Choosing N-representability conditions beyond P, Q and G: three C–H σ bonds and one unpaired electron of the radical cation of trimethylamine with its C1–N–C4–H11 dihedral at 150°

C₃H₉N⁺, the radical cation of trimethylamine (SMILES CN(C)C, with its heavy atoms numbered from the left), turned about its N–C4 bond so that the dihedral C1–N–C4–H11 is 150° (from 0°). Bond lengths in Å: C1–H5, C1–H6 1.10; C4–H11 1.09. We keep 7 electrons in 7 localized ROHF/cc-pVDZ orbitals of the doublet, and freeze the other 26. Filled in the mean field: 1 = σ(C4–H11), 2 = σ(C1–H6), 3 = σ(C1–H5). Half filled: 4 = p(N). Empty: 5 = σ*(C1–H5), 6 = σ*(C1–H6), 7 = σ*(C4–H11).

H = Σ h_pq E_pq + ½ Σ (pq|rs)(E_pq E_rs − δ_qr E_ps), where E_pq = a_p†a_q + b_p†b_q, and a and b annihilate up and down electrons. Our bounds are for this finite model, defined by these rounded integrals, with h_pq = h_qp, (pq|rs) = (qp|rs) = (rs|pq) and all others zero. Repulsion integrals under 10 were replaced by their mean field. All energies are in millihartree.
h11 = −2561, h22 = −3007, h33 = −3019, h44 = −2407, h55 = −2121, h66 = −2113, h77 = −1664, h12 = 11, h13 = −5, h14 = −35, h17 = −123, h23 = −140, h24 = 8, h25 = −57, h26 = −207, h34 = −7, h35 = −207, h36 = −57, h45 = −7, h46 = 7, h47 = −27, h56 = 14, h57 = 3, h67 = −13
(11|11) = 701, (11|22) = 169, (11|33) = 174, (11|44) = 280, (11|55) = 169, (11|66) = 164, (11|77) = 637, (22|22) = 682, (22|33) = 415, (22|44) = 293, (22|55) = 416, (22|66) = 625, (22|77) = 171, (33|33) = 684, (33|44) = 293, (33|55) = 626, (33|66) = 416, (33|77) = 174, (44|44) = 598, (44|55) = 282, (44|66) = 283, (44|77) = 274, (55|55) = 628, (55|66) = 418, (55|77) = 169, (66|66) = 628, (66|77) = 166, (77|77) = 635
(17|17) = 152, (23|23) = 20, (24|24) = 20, (25|25) = 19, (26|26) = 148, (34|34) = 19, (35|35) = 149, (36|36) = 19, (45|45) = 10, (46|46) = 11, (56|56) = 20
(11|14) = −36, (11|24) = −18, (11|34) = 17, (11|45) = −12, (11|46) = 12, (11|47) = 14, (22|14) = 11, (22|17) = 23, (22|23) = 26, (22|24) = 60, (22|25) = 10, (22|34) = −10, (22|35) = 94, (22|36) = 23, (22|46) = −23, (33|14) = 10, (33|17) = 20, (33|23) = 25, (33|24) = 10, (33|25) = 23, (33|26) = 95, (33|34) = −58, (33|36) = 10, (33|45) = 23, (44|14) = 29, (44|17) = 37, (44|23) = −13, (44|24) = −52, (44|26) = 30, (44|34) = 51, (44|35) = 30, (44|45) = −36, (44|46) = 37, (44|47) = −21, (44|56) = −13, (55|17) = 19, (55|23) = 19, (55|24) = 13, (55|25) = 17, (55|26) = 98, (55|34) = −53, (55|45) = 25, (66|14) = 10, (66|17) = 21, (66|23) = 19, (66|24) = 54, (66|34) = −12, (66|35) = 98, (66|36) = 17, (66|46) = −26, (77|14) = −32, (77|17) = −11, (77|24) = −17, (77|34) = 16, (77|45) = −11, (77|46) = 11, (77|47) = 15
(17|47) = −15, (23|25) = 17, (23|36) = 17, (23|56) = 15, (24|26) = −14, (24|34) = −10, (24|46) = −10, (25|36) = 14, (25|56) = 17, (26|35) = 42, (26|46) = 26, (34|35) = 14, (34|45) = −10, (35|45) = −26, (36|56) = 17

How cheaply can we bound the energy E of the lowest doublet to within 1? The variational 2-RDM (two-electron reduced density matrix) lower bound, or bootstrap, is a semidefinite program. Its unknowns are the one- and two-body moments (expectation values), and it minimizes ⟨H⟩ under conditions that the true state meets. The moments that it finds, the minimizer, need not be those of any state. They can be taken real, and averaged over spin rotations. For an open shell, averaging over rotations makes the program smaller but the bound weaker. We start with the sum rules ⟨N⟩ = 7, ⟨E_pq N⟩ = 7⟨E_pq⟩ and ⟨S²⟩ = ¾, and with ⟨O†O⟩ ≥ 0 for every O that removes two electrons (the P condition), adds two (Q) or moves one (G). At each step we try further conditions, going on to larger ones, up to a limit, if none gains much. We shortlist them by their results, and from that list keep the cheapest that meets the target, or else the cheapest that gains at least nine tenths as much as the best.

For orbital 1, say, α1 = a1†a1, β1 = b1†b1, α1′ = 1 − α1, n1 = E11, m1 = 2 − n1, S1 is its spin, and s1 and d1 project on single and double occupation. A configuration lists the number of electrons in each orbital. The upper bound comes from a truncated configuration-interaction (CI) trial state, here CISD (up to two electrons moved from 2221000), at −12872.22. Its main configurations, with their weights rounded down, are 2221000 97.5%, 0221002 0.72%, 2201200 0.71%, 2021020 0.70%, 2111110 0.12%, 2120020 0.03%. We build several such states with the help of full CI, which is affordable here, and pick one with a small error. Full CI also guides the search, by showing how much is left to gain. Numbers are computed in floating point unless they are called proved. Proved bounds are rounded outwards. Unproved energies and gains can be off by 1 in their last digit, as we round them so that they add up. Working uses the printed numbers, an expectation value given without working uses the unrounded moments, and a 0 may be a small number rounded.

Step 1. P, Q and G give −12875.58, which leaves a gap of 3.36. We show a few of the moments, rounded, in units of 10⁻⁵. We mostly pick ones that differ a lot from the trial state's, or that a test below depends on.
moment | meaning | trial state | minimizer
d6 | σ*(C1–H6) doubly occupied | 752 | 908
d7 | σ*(C4–H11) doubly occupied | 738 | 800
m3n7 | holes in σ(C1–H5) times electrons in σ*(C4–H11) | 0 | 1516
n5n7 | electrons in σ*(C1–H5) times electrons in σ*(C4–H11) | 0 | 1552
S3·S6 | spin correlation of σ(C1–H5) and σ*(C1–H6) | 30 | 56
S4·S7 | spin correlation of p(N) and σ*(C4–H11) | 0 | 214
E53² | a pair from σ(C1–H5) to σ*(C1–H5) | −16676 | −18072
Against the trial state, the minimizer changes the terms of H that move no electrons by +6.2. Among the others, it saves most on moving a pair from σ(C1–H5) to σ*(C1–H5) (−2.1), then a pair from σ(C1–H6) to σ*(C1–H6) (−1.9), then a pair from σ(C4–H11) to σ*(C4–H11) (−1.3).

To find the numbered tests, we scan thousands of simple inequalities at the minimizer, and pick a few that it breaks, favouring short ones with a large estimated gain.

(1) X = β4 + α7 − β7 takes integer values, so X(X − 1) ≥ 0.
⟨½X(X − 1)⟩ = ⟨β7 + β4α7 − β4β7 − α7β7⟩ = 801 + 343 − 486 − 800 = −142, which is impossible. The trial state gives 0.4.

(2) W = S5·S6 − 3 S3·S6 vanishes unless σ*(C1–H6) has an unpaired electron. If only orbital 5 has one too, W ≥ −¾, and if only 3 has, W ≥ −¾. If both have, W is −½ in the quartet and ½ ± ½√13 in the doublets. So, rounding down, W ≥ −(11/8) s6.
⟨(11/8) s6 + S5·S6 − 3 S3·S6⟩ = (11/8)(92) + (−58) − 3(56) = −99.5, which is impossible. The trial state gives 74.

Erdahl's T1 condition is ⟨O†O + OO†⟩ ≥ 0 for any sum O of products of three annihilators. The three-body terms cancel. T2 is like T1, but for products of a creator followed by two annihilators. T2′ extends T2 by letting each of its two squares add its own single annihilators, on any of the same orbitals, to O. Three sets in braces give the orbitals for each of O's three factors. Doublet or quartet limits O to that spin. We can ask that a few orbitals have a positive reduced density matrix, with only the electron numbers and spins that the other orbitals can complete. Its higher moments are new unknowns, shared with any other condition on those orbitals. A triangle inequality says that the probabilities of an occupation pattern on three spin orbitals and of its opposite have a nonnegative sum.
A condition's cost is its number of Lagrange multipliers: one for an equation or inequality, and r(r + 1)/2 for each spin block with r rows, which makes 3724 for P, Q and G. Its least eigenvalue is that of its matrix at the current minimizer, in the moments' units, with a row for each distinct product of operators. Its gain is the rise in the bound when we add it and solve again. A density matrix has a row for each allowed state. Higher moments are chosen to make the least eigenvalue as large as possible, even where kept conditions share them.
To search for good orbitals for a type of condition, we estimate the gains of many choices, solve with up to three of the most promising, and list the best. Other candidates may just take the orbitals of a numbered test. In all we solve with 15 conditions, and list 8.
condition | cost | least eigenvalue | gain
(1) for every choice of orbitals | 42 | – | 0.03
T2′ on {1}†{1,4}{3,4} | 97 | −192 | 0.12
density matrix of {3,4,5} | 105 | −15 | 0.36
density matrix of {3,5,6} | 105 | −4.6 | 0.08
quartet T2 on {2,3,5}†{2,3,6}{3,5,6} | 171 | −90 | 0.35
T1 on {4}{1,4,5,6}{1,2,3,4,5,7} | 606 | −363 | 0.58
doublet T2 on {1,2,5,6,7}†{1,4}{4,7} | 630 | −375 | 0.22
all triangle inequalities | 728 | −142 | 0.09
We keep T1 on {4}{1,4,5,6}{1,2,3,4,5,7}, and the gap falls to 2.78.

Step 2. The unit is now 10⁻⁴.
moment | meaning | trial state | minimizer
d5 | σ*(C1–H5) doubly occupied | 76 | 90
d6 | σ*(C1–H6) doubly occupied | 75 | 91
m1n5 | holes in σ(C4–H11) times electrons in σ*(C1–H5) | 0 | 72
n5n7 | electrons in σ*(C1–H5) times electrons in σ*(C4–H11) | 0 | 74
E62² | a pair from σ(C1–H6) to σ*(C1–H6) | −1661 | −1779

(3) This tests the amplitude for moving two electrons from σ(C1–H6) and σ*(C1–H5) to σ(C1–H5) and σ*(C1–H6) with the T2 operators u = b6†b3a6, v = b5†b2a6 and w = b6†b2a5, writing (u,v) for ⟨u†v + vu†⟩.
(u,u) = ⟨β3α6β6′ + β3′α6′β6⟩ = ⟨α6 − β3′α6 + β3′β6 − α6β6⟩ = 95 − 14 + 11 − 91 = 1
(v,v) = ⟨β2β5′α6 + β2′β5α6′⟩ = ⟨α6 + β2′β5 − β2′α6 − β5α6⟩ = 95 + 11 − 90 − 12 = 4
(w,w) = ⟨β2α5β6′ + β2′α5′β6⟩ = ⟨α5 − β2′α5 + β2′β6 − α5β6⟩ = 94 − 15 + 92 − 12 = 159
(u,v) = ⟨−b2†b6†b5b3⟩ = 0
(u,w) = ⟨a6†b3†b2a5⟩ = −27
(v,w) = ⟨−a6†b6†b5a5⟩ = −21
For O = 4u + 2v + w, (O,O) = 16(1) + 4(4) + 159 + 16(0) + 8(−27) + 4(−21) = −109, which is impossible. The trial state gives 90. Mixing in 109/199 ≈ 55% of the trial state would repair it, so alone it can close at most that much of the gap.

(4) The spin of σ(C1–H6) can couple to σ*(C1–H5) only while that holds one electron, and S2·S5 is −¾ in a singlet and ¼ in a triplet. So S2·S5 ≤ ¼ s5.
⟨¼ s5 − S2·S5⟩ = ¼(9) − 5 = −2.75, which is impossible. The trial state gives 1.3.

Braces limit O to some orbitals.
We solve with 15 conditions, and list 9.
condition | cost | least eigenvalue | gain
(3) alone | 1 | – | 0.08
density matrix of {2,5} | 15 | −1.7 | 0.02
(4) for every choice of orbitals | 42 | – | 0.05
T2 on {5,6}†{2,3}{5,6} | 172 | −12 | 0.37
T2′ on {2,4,6}†{4}{2,6} | 192 | −17 | 0.21
T1 on {2,3,5,6} | 220 | −12 | 0.75
doublet T2 on {2,3,5,6}†{2,3}{5,6} | 528 | −13 | 0.58
quartet T1 | 630 | −10 | 0.11
T2 on {2,3,5,6}†{2,3}{5,6} | 664 | −13 | 0.67
We keep T1 on {2,3,5,6}, and the gap falls to 2.03.

Step 3.
moment | meaning | trial state | minimizer
m1n5 | holes in σ(C4–H11) times electrons in σ*(C1–H5) | 0 | 78
n5n7 | electrons in σ*(C1–H5) times electrons in σ*(C4–H11) | 0 | 78
S1·S2 | spin correlation of σ(C4–H11) and σ(C1–H6) | 0 | 2
S1·S3 | spin correlation of σ(C4–H11) and σ(C1–H5) | 0 | 1
E71² | a pair from σ(C4–H11) to σ*(C4–H11) | −1684 | −1750

(5) While σ(C4–H11) holds one electron, the other orbitals have spin 0 or 1, to make ½ in all. Then S1·S = ½(S² + S1² − (S − S1)²) is ¾ or −¼. So S1·S ≤ ¾ s1.
⟨S1·S⟩ = ⟨¾ s1 + S1·S2 + S1·S3 + S1·S4 + S1·S5 + S1·S6 + S1·S7⟩ = ¾(2) + 2 + 1 + 0 + 0 + 1 + 0 = 5.5
⟨¾ s1 − S1·S⟩ = ¾(2) − 5.5 = −4, which is impossible. The trial state gives 0.

We solve with 24 conditions, and list 10.
condition | cost | least eigenvalue | gain
(5) alone | 1 | – | 0.02
(5) for every choice of orbitals | 7 | – | 0.04
density matrix of {2,4,6} | 105 | −1.2 | 0.20
T1 on {1,4}{4,7}{2,3,4} | 199 | −11 | 0.07
quartet T2 on {2,3,4,5,6}†{2,5,6}{3,5,6} | 465 | −6.4 | 0.14
T2′ on {2,4,6} | 606 | −14 | 0.18
quartet T1 | 630 | −6.2 | 0.07
all triangle inequalities | 728 | −0.60 | 0.00
quartet T2 on {2,3,5,6}†{2,3,5,6}{3,4,5,6} | 820 | −6.9 | 0.29
T1 on {2,3,4,5,6} | 875 | −15 | 0.74
We keep T1 on {2,3,4,5,6}, and the gap falls to 1.29.

Step 4.
moment | meaning | trial state | minimizer
m1n5 | holes in σ(C4–H11) times electrons in σ*(C1–H5) | 0 | 66
m1n7 | holes in σ(C4–H11) times electrons in σ*(C4–H11) | 293 | 314
n5n7 | electrons in σ*(C1–H5) times electrons in σ*(C4–H11) | 0 | 65
E71² | a pair from σ(C4–H11) to σ*(C4–H11) | −1684 | −1753
E41n5 | an electron from σ(C4–H11) to p(N), times electrons in σ*(C1–H5) | 0 | 78
Against the trial state, the minimizer changes the terms of H that move no electrons by +3.16. Among the others, it saves most on moving a pair from σ(C4–H11) to σ*(C4–H11) (−1.04), then a pair from σ(C1–H5) to σ*(C1–H5) (−0.97), then a pair from σ(C1–H6) to σ*(C1–H6) (−0.90).

(6) This tests the amplitude for moving an electron from σ(C4–H11) to p(N) with the T2 operators u = a4†a1a7, v = b4†b1a7 and w = α5a7.
(u,u) = ⟨α1α4′α7 + α1′α4α7′⟩ = ⟨α7 + α1′α4 − α1′α7 − α4α7⟩ = 80 + 41 − 79 − 40 = 2
(v,v) = ⟨β1β4′α7 + β1′β4α7′⟩ = ⟨α7 + β1′β4 − β1′α7 − β4α7⟩ = 80 + 41 − 79 − 40 = 2
(w,w) = ⟨α5α7 + α5α7′⟩ = ⟨α5⟩ = 90
(u,v) = ⟨a1†b4†b1a4⟩ = 0
(u,w) = ⟨a4†a1α5⟩ = 19
(v,w) = ⟨b4†b1α5⟩ = 20
For O = 3u + 3v − w, (O,O) = 9(2) + 9(2) + 90 + 18(0) − 6(19) − 6(20) = −108, which is impossible. The trial state gives 95. So alone it can close at most 108/203 ≈ 53% of the gap.

We solve with 30 conditions, and list 12. From a long list like this one we also drop some at random, but never the best of all.
condition | cost | least eigenvalue | gain
(6) alone | 1 | – | 0.06
(6) with any coefficients | 6 | −6.4 | 0.07
density matrix of {1,4,5} | 105 | −0.65 | 0.08
T2 on {2,4,5,6}†{7}{1,5,6} | 378 | −9.3 | 0.09
quartet T2 on {2,3,5,6}†{2,3,5,6}{3,4,5,6} | 820 | −1.4 | 0.08
quartet T2 on {1,2,4,5,6}†{1,5,6,7}{2,5,6,7} | 1275 | −6.7 | 0.02
T2′ on {2,4,5,6} | 2928 | −2.1 | 0.05
T2 on {1,5,7}†{4,5,7}{1,2,3,7} | 2976 | −12 | 0.10
quartet T2 on {1,2,5,6}†{1,3,4,6,7}{2,3,4,5,6,7} | 3240 | −5.9 | 0.04
all of T1 | 6958 | −11 | 0.17
quartet T2 on {1,2,3,4,5,6}†{1,3,4,5,6,7}{2,3,4,5,6,7} | 8001 | −9.1 | 0.23
T2 on {1,3,5,7}†{3,4,5,7}{1,2,4,5,7} | 9346 | −16 | 0.11
We keep quartet T2 on {1,2,3,4,5,6}†{1,3,4,5,6,7}{2,3,4,5,6,7}, and the gap falls to 1.06.

Step 5. The unit is now 10⁻⁵.
moment | meaning | trial state | minimizer
d7 | σ*(C4–H11) doubly occupied | 738 | 791
m1n5 | holes in σ(C4–H11) times electrons in σ*(C1–H5) | 0 | 341
m1n7 | holes in σ(C4–H11) times electrons in σ*(C4–H11) | 2932 | 3130
n5n7 | electrons in σ*(C1–H5) times electrons in σ*(C4–H11) | 0 | 342
E71² | a pair from σ(C4–H11) to σ*(C4–H11) | −16843 | −17502

(7) The spin of σ*(C4–H11) can't pair fully with σ(C4–H11) and p(N) at once. They have spin j ≤ 1, and its product with a spin ½ is at least −(j + 1)/2. So S7·(S1 + S4) ≥ −s7.
⟨s7 + S1·S7 + S4·S7⟩ = 2 + (−1) + (−6) = −5, which is impossible. The trial state gives 0.6.

(8) This tests the amplitude for moving an electron from σ(C4–H11) to p(N) with the T2 operators u = b4†b1a7 and v = β5a7.
(u,u) = ⟨β1β4′α7 + β1′β4α7′⟩ = ⟨α7 + β1′β4 − β1′α7 − β4α7⟩ = 792 + 391 − 782 − 394 = 7
(v,v) = ⟨β5α7 + β5α7′⟩ = ⟨β5⟩ = 899
(u,v) = ⟨b4†b1β5⟩ = 144
For O = 8u − v, (O,O) = 64(7) + 899 − 16(144) = −957, which is impossible. The trial state gives 1230. So alone it can close at most 957/2187 ≈ 44% of the gap.

We solve with 11 conditions, and list 9.
condition | cost | least eigenvalue | gain
(7) alone | 1 | – | 0.00
(8) alone | 1 | – | 0.02
doublet T2 on {4,5}†{7}{1,5} | 36 | −38 | 0.04
density matrix of {1,4,7} | 105 | −1.3 | 0.01
T2 on {4,5,7}†{7}{1,5,7} | 141 | −42 | 0.05
all triangle inequalities | 728 | −3.5 | 0.00
density matrix of {1,4,5,7} | 943 | −1.8 | 0.10
quartet T2 on {2,4,7}†{1,3,4,5,6,7}{2,3,4,5,6,7} | 2016 | −8.8 | 0.00
all of T1 | 6958 | −43 | 0.05
We keep the density matrix of {1,4,5,7}, and the gap falls to 0.96.

These five additions cost 10645, and meet the target. Leaving out each addition in turn would lose 0.00, 0.00, 0.39, 0.19 and 0.10. So T1 on {4}{1,4,5,6}{1,2,3,4,5,7}, the costliest that the target can spare, could now be dropped, which would save 606 and leave a gap of 0.96. For comparison, P, Q and G would leave 1.12 with all of T1 at a cost of 6958, or 0.77 with all of T2′ at a cost of 74781.

For the member of the multiplet with Sz = S, which S₊ annihilates, instead of the average over rotations, P, Q and G alone would cost 10675 and leave an energy gap of 1.97.

For the conditions that we kept, the Lagrange multipliers write H as a constant plus terms with nonnegative expectation values (a sum-of-squares certificate, too long to print). Rounding them and the trial state, checking in exact arithmetic and rounding the result outwards proves −12873.19 ≤ E ≤ −12872.22.
Evaluating the certificate in the trial state shows where the remaining gap is, rounded so as to add up: 0.18 in P, 0.08 in Q, 0.58 in G, 0.05 in T1 on {2,3,4,5,6}, 0.04 in quartet T2 on {1,2,3,4,5,6}†{1,3,4,5,6,7}{2,3,4,5,6,7} and 0.03 in the density matrix of {1,4,5,7}. The other conditions have under 0.01 each. Full CI gives −12872.96, so 0.74 of the gap is the trial state's own error.